Barta's bound for the Heisenberg model on a 14-site fragment of the body-centred cubic lattice

For 14 spins 1/2, H = Σ Sᵢ·Sⱼ over 24 bonds: 1–3, 1–4, 1–5, 1–6, 2–7, 2–8, 3–9, 4–9, 5–9, 5–10, 5–11, 6–9, 6–11, 6–12, 7–10, 7–11, 8–11, 8–12, 9–13, 9–14, 10–13, 11–13, 11–14, 12–14. Bound the lowest energy E with total Sᶻ = 1, and the step from E to the lowest energy with Sᶻ = 2.

Bounds are rounded outwards (lower ones down, upper ones up) unless marked “about”. Errors and the step's range come from the printed bounds.

Rotating the sublattice {1,2,9,10,11,12} by π about z (Marshall) makes every exchange element −1/2, so E ≥ min Hψ/ψ for any ψ > 0 on the 3003 configurations with 6 spins down. By Lieb–Mattis the ground state has spin (8 − 6)/2 = 1, so E is its energy. If a counts antiparallel bonds, ψ = 1 has Hψ/ψ = 6 − a. As a is at most 24 and averages 24×2×6×8/(14×13) = 1152/91, −18 ≤ E ≤ −6.659.

Take ψ = tᵃ with t = 1.24. Exchanging an antiparallel bond's spins adds −½t^(the change in a) to the diagonal energy. The worst configuration at each a:
a | configurations | down spins of the worst | Hψ/ψ
24 | 1 | {1,2,9,10,11,12} | −6 − ½(2t⁻³ + 6t⁻⁴ + 2t⁻⁵ + 4t⁻⁶ + 6t⁻⁷ + 4t⁻⁸) ≥ −9.709
21 | 2 | {1,7,9,10,11,12} | −4.5 − ½(t³ + 2t⁻² + 2t⁻³ + 3t⁻⁴ + 3t⁻⁵ + 6t⁻⁶ + 2t⁻⁷ + 2t⁻⁸) ≥ −9.001
20 | 9 | {1,2,9,11,12,13} | −4 − ½(t⁴ + t⁻¹ + 2t⁻³ + 9t⁻⁴ + 4t⁻⁵ + 3t⁻⁶) ≥ −9.109
19 | 20 | {1,2,6,9,10,11} | −3.5 − ½(t⁵ + t⁻¹ + 2t⁻² + 4t⁻³ + 5t⁻⁴ + 4t⁻⁵ + 2t⁻⁶) ≥ −9.084
18 | 36 | {1,7,8,9,10,12} | −3 − ½(2t³ + 2 + 4t⁻¹ + 4t⁻⁴ + 2t⁻⁵ + 4t⁻⁶) ≥ −9.257
17 | 64 | {1,2,9,10,12,13} | −2.5 − ½(t⁷ + 1 + 3t⁻¹ + 2t⁻² + 2t⁻³ + 8t⁻⁴) ≥ −9.331
16 | 136 | {1,2,5,9,10,12} | −2 − ½(t⁸ + 2 + 2t⁻¹ + 5t⁻² + 3t⁻³ + 3t⁻⁴) ≥ −9.649
15 | 272 | {1,5,7,11,12,13} | −1.5 − ½(t⁴ + t³ + 3t + 3 + t⁻¹ + 5t⁻² + t⁻³) ≥ −9.287
14 | 403 | {2,5,6,9,10,12} | −1 − ½(2t⁴ + 2t² + 6 + 4t⁻¹) ≥ −9.515
13 | 566 | {1,6,7,8,11,13} | −0.5 − ½(t⁵ + 2t⁴ + t³ + t + 6 + 2t⁻¹) ≥ −9.710
12 | 631 | {1,5,6,7,8,11} | −½(2t⁵ + 2t⁴ + 2t² + 2t + 2 + 2t⁻¹) ≥ −9.880
11 | 448 | {1,3,6,7,10,12} | 0.5 − ½(3t⁴ + t³ + 5t² + 2t) ≥ −9.084
10 | 238 | {2,3,4,9,13,14} | 1 − ½(2t⁶ + 2t³ + 4t² + 2t) ≥ −8.858
9 | 120 | {3,4,9,10,13,14} | 1.5 − ½(t⁶ + t⁵ + t⁴ + t³ + 4t² + t) ≥ −7.615
8 | 42 | {1,2,3,5,7,10} | 2 − ½(t⁵ + 5t⁴ + t³ + t²) ≥ −7.099
7 | 12 | {2,5,7,8,10,11} | 2.5 − ½(t⁶ + 3t⁴ + t³ + t² + t) ≥ −5.207
6 | 3 | {2,7,8,10,11,13} | 3 − ½(t⁷ + 2t⁴ + 2t³ + t²) ≥ −4.294
So E ≥ −9.880. Raising t worsens the row a = 12, and lowering it a = 24. Numerically, those values of a hold 3.4% and 24% of the true state's weight.

For comparison, H is the sum of the stars of 2, 3, 4 and 6 bonds around {1,2,9,10,11,12}, with the minima −(2 + 2)/4, −(3 + 2)/4, −(4 + 2)/4 and −(6 + 2)/4, so E ≥ −1 − 2×1.25 − 1.5 − 2×2 = −9.

The eigenvector certifies −8.47551 ≤ E ≤ −8.47550. Barta's and Rayleigh's bounds, each optimized, with parameters counted after symmetry and errors relative to that upper end:
  tᵃ (1 parameter): −9.780 (15%) and −8.026 (5.3%)
  a factor per bond and site (20 parameters, 0.2 s): −9.087 (7.2%) and −8.306 (2.0%)
  + pairs at distance 2 (40 parameters, 0.5 s): −8.883 (4.8%) and −8.397 (0.93%)
  + all pairs (46 parameters, 0.9 s): −8.813 (4.0%) and −8.410 (0.77%)
Rayleigh's best t is about 1.305, and at its unrounded value Barta's bound is about −11.5.

With 5 spins down, such functions give [−7.968, −7.547]. So by them alone the step lies between −7.968 + 8.41 = 0.442 and −7.547 + 8.813 = 1.266. That sector's eigenvector certifies [−7.59874, −7.59873], and the two eigenvectors narrow the difference to [0.87676, 0.87678].